Certifying the spin gap of the dianion of biphenyl in the Pariser–Parr–Pople model

The neutral parent is C₁₂H₁₀, with the SMILES c1ccc(-c2ccccc2)cc1. Its 12 carbons, numbered in that order, have one π orbital each, and the 13 bonds are 1–2–…–10, 11–12, 1–12, 4–11 and 5–10. The Hamiltonian is H = −Σ tᵢⱼhᵢⱼ + U Σ nᵢ↑nᵢ↓ + Σ Vᵢⱼ(nᵢ − 1)(nⱼ − 1), where hᵢⱼ = Σσ (c†ᵢσ cⱼσ + h.c.) hops along a bond. The hopping tᵢⱼ is 2.2 eV on 4–5, and 2.4 eV on the other bonds, with U = 11.13 eV. The geometry is idealized as flat, with bonds of 1.4 Å, regular rings and radial bonds from the rings; 3–4–5–6 is trans. The last sum has each pair of atoms once. At r Å apart, Vᵢⱼ is the Mataga–Nishimoto form U/(1 + Ur/14.4) rounded to 0.01 eV, which at the shortest distances gives 5.35 eV at 1.40 Å, 3.87 eV at 2.425 Å and 3.52 eV at 2.80 Å.

For 14 π electrons in this finite lattice model, E(S) is the lowest energy with total spin S. Which spin lies lowest, and by how much?

Bounds are rounded outwards (lower ones down, upper ones up). Gaps and ratios come from the rounded numbers.

The Hückel levels are ±5.3873, ±4.5531, ±3.1071, ±2.4000 (twice) and ±1.7413 eV, so 14 free electrons close a shell below a gap of 0.6587 eV. The table has the first four of the six possible spins.

S | multiplets | free electrons | E(S) ≤ (Lanczos vector)
0 | 169,884 | −35.70 | −1.223
1 | 283,140 | −35.04 | −0.820
2 | 141,570 | −30.90 | 2.073
3 | 30,030 | −25.39 | 5.818

The trial states suggest Δ = E(1) − E(0) ≈ 0.403 eV, but a positive lower bound on Δ needs a lower bound on E(1) above −1.223 eV. We minimize ⟨H⟩ over moments for which ⟨A†B⟩ is a positive semidefinite matrix, and verify the dual solution in interval arithmetic. The sector enters as ⟨A†Z⟩ = 0 for Z = Σnᵢ − 14 and the total Sᶻ − S and S⁺, which annihilate a multiplet's top state. Moments are averaged over the four permutations of the atoms that preserve H. Rung 0 draws A and B from 1, cᵢσ, nᵢ, nᵢ↑nᵢ↓, cᵢ↑cᵢ↓ and the spins Sᵢ, and each later rung adds a family, all together with adjoints, spin-rotated images and i ↔ j.

rung | added | moments | seconds | E(0) ≥ | E(1) ≥ | Δ ≥ | Δ ≤
0 | – | 154 and 274 | 0.4 | −12.475 | −11.968 | −10.745 | 11.655
1 | nᵢ↓cᵢ↑ on the 12 atoms | 212 and 390 | 0.5 | −6.861 | −6.025 | −4.802 | 6.041
2 | c†ᵢσ cⱼσ′ and cᵢσ cⱼσ′ on the 13 bonds | 473 and 1070 | 3.8 | −4.439 | −3.527 | −2.304 | 3.619
3 | Sᶻᵢcⱼ↑ + S⁻ᵢcⱼ↓ on the 13 bonds | 676 and 1476 | 6.0 | −3.454 | −2.847 | −1.624 | 2.634
4 | nᵢcⱼ↑ on the 13 bonds | 1006 and 2144 | 14 | −3.088 | −2.447 | −1.224 | 2.268
5 | c†ⱼ↓cᵢ↑cᵢ↓ on the 13 bonds | 1460 and 3052 | 31 | −2.789 | −2.222 | −0.999 | 1.969

No rung proves Δ > 0: the last leaves 1.402 eV between the bounds on E(1), which is 3.5 times the expected gap. The differences of each rung's two lower bounds, 0.836, 0.912, 0.607, 0.641 and 0.567 eV from rung 1 on, are only estimates. At rung 4, a rotation-invariant mixture with only ⟨S²⟩ ≥ 2 has 1006 moments and gives E(1) ≥ −3.088 eV, a loss of 0.641 eV. Keeping Sᶻ = 1 but dropping the condition on S⁺ gives −2.449 eV, a loss of 0.002 eV.

Some uncertified moments at rung 5, beside the symmetry-averaged trial states', are:

moment | S = 0, optimum | S = 0, trial | S = 1, optimum | S = 1, trial
⟨Sᶻ₁⟩ | 0.000 | 0.000 | 0.073 | 0.090
⟨Sᶻ₂⟩ | 0.000 | 0.000 | 0.077 | 0.071
⟨Sᶻ₃⟩ | 0.000 | 0.000 | 0.109 | 0.107
⟨Sᶻ₄⟩ | 0.000 | 0.000 | 0.053 | 0.055
⟨h₁₂⟩ | 1.079 | 0.979 | 1.104 | 1.089
⟨h₂₃⟩ | 1.166 | 1.406 | 1.067 | 1.096
⟨h₃₄⟩ | 0.980 | 0.794 | 1.016 | 1.010
⟨h₄₅⟩ | 0.896 | 1.106 | 0.813 | 0.789
electrons per orbital at 1.7413 | 1.107 | 1.709 | 0.874 | 0.849
electrons per orbital at 2.4000 | 0.462 | 0.125 | 0.607 | 0.556
electrons per orbital at 3.1071 | 0.204 | 0.259 | 0.225 | 0.257
electrons per orbital at 4.5531 | 0.054 | 0.086 | 0.058 | 0.085